Three strictly correlated electrons in a dot of 10 squares

In the continuous plane, the density ρ is constant on unit squares, listed with their lowest corners: A (0,0) 0.25, B (1,0) 0.45, C (0,1) 0.45, D (1,1) 0.25, E (2,1) 0.15, F (0,2) 0.15, G (1,2) 0.2, H (2,2) 0.2, J (3,2) 0.4, K (1,3) 0.5. Pairs at distance d repel with w = 1/d. V is the least mean repulsion of any plan, a joint distribution of the 3 positions with density ρ.

Bounds on V are rounded outwards (lower ones down, upper ones up). Gaps come from the printed numbers.

With ∫rρ = (4.8, 5.75) and ∫r²ρ = 25.10, the mean d² of a pair is at most (25.10 − 56.1/3) = 6.40, which would need a fixed centre of mass. As w is falling and convex in d², V ≥ 1.185.

A plan on cell centres becomes a continuous one, with the same distances, when all particles slide together across their cells. This one gives V ≤ 1.414:
probability | cells | d² | repulsion, rounded
0.25 | ADK | 2, 10, 4 | 0.707 + 0.316 + 0.500 = 1.523
0.15 | BCH | 2, 5, 5 | 0.707 + 0.447 + 0.447 = 1.601
0.05 | BFH | 5, 5, 4 | 0.447 + 0.447 + 0.500 = 1.394
0.1 | BFJ | 5, 8, 9 | 0.447 + 0.354 + 0.333 = 1.134
0.15 | BGJ | 4, 8, 4 | 0.500 + 0.354 + 0.500 = 1.354
0.15 | CEK | 4, 5, 5 | 0.500 + 0.447 + 0.447 = 1.394
0.05 | CGJ | 2, 10, 4 | 0.707 + 0.316 + 0.500 = 1.523
0.1 | CJK | 10, 5, 5 | 0.316 + 0.447 + 0.447 = 1.210

For a lower bound, take any plan and round each coordinate up or down at random, independently and without bias, to a mesh of spacing h. That adds a variance of h²/6 on average, so if w″ ≤ κ the repulsion rises by at most κh²/6 for each pair and axis, or κh² in all. Lowering 1/d to (3c² − d²)/(2c³) for d < c makes κ = 2/c³. Whatever the plan, each cell's weight goes equally to its corners, giving node occupations m. So for any potential u on the nodes, the rounded plan costs at least the mesh bound, Σmu + min(repulsion − Σu), minimized over all their configurations. For h = 1 and c = 2.4, with an optimal u rounded:
y = 0, x = 0, 1, 2: m = 0.0625, 0.175, 0.1125; u = 0.063, 0.174, 0.16
y = 1, x = 0, 1, 2, 3: m = 0.175, 0.35, 0.2125, 0.0375; u = 0.23, 0.378, 0.364, 0.2
y = 2, x = 0, 1, 2, 3, 4: m = 0.15, 0.2625, 0.2, 0.1875, 0.1; u = 0.271, 0.453, 0.456, 0.257, 0.034
y = 3, x = 0, 1, 2, 3, 4: m = 0.0375, 0.2125, 0.225, 0.15, 0.1; u = 0.198, 0.349, 0.349, 0.204, 0
y = 4, x = 1, 2: m = 0.125, 0.125; u = 0.145, 0.145
Rounded down, Σmu is 0.8391 and the minimum is 0.3509, with particles at (1, 0), (0, 3) and (3, 3).

Finer meshes, with upper bounds from sliding plans across cells of side h (the best of which stands for V in gap/V), give
h | nodes | c | mesh bound | κh², rounded up | V ≥ | V ≤ | gap/V | time
1 | 19 | 2.4 | 1.190 | 0.145 | 1.045 | 1.414 | 28% | 0.02 s
1/2 | 57 | 2.1 | 1.259 | 0.054 | 1.205 | 1.326 | 9.3% | 0.06 s
1/3 | 115 | 2 | 1.277 | 0.028 | 1.249 | 1.314 | 5.0% | 0.3 s
1/4 | 193 | 2 | 1.280 | 0.016 | 1.264 | 1.310 | 3.5% | 1 s
1/6 | 409 | 1.9 | 1.2903 | 0.0081 | 1.2822 | 1.3062 | 1.8% | 7 s

Averages over the finest plan (uncertified):
one electron in | the others' centre | nearest neighbour
A, around (0.5, 0.5) | (2.1, 2.6) | 1.9
B, around (1.5, 0.5) | (1.6, 2.4) | 2.0
C, around (0.5, 1.5) | (2.0, 2.1) | 1.9
D, around (1.5, 1.5) | (1.5, 2.2) | 1.9
E, around (2.5, 1.5) | (1.0, 2.4) | 2.0
F, around (0.5, 2.5) | (2.2, 1.6) | 2.0
G, around (1.5, 2.5) | (2.0, 1.5) | 2.0
H, around (2.5, 2.5) | (1.0, 1.4) | 2.1
J, around (3.5, 2.5) | (1.1, 1.7) | 2.4
K, around (1.5, 3.5) | (1.5, 1.3) | 2.2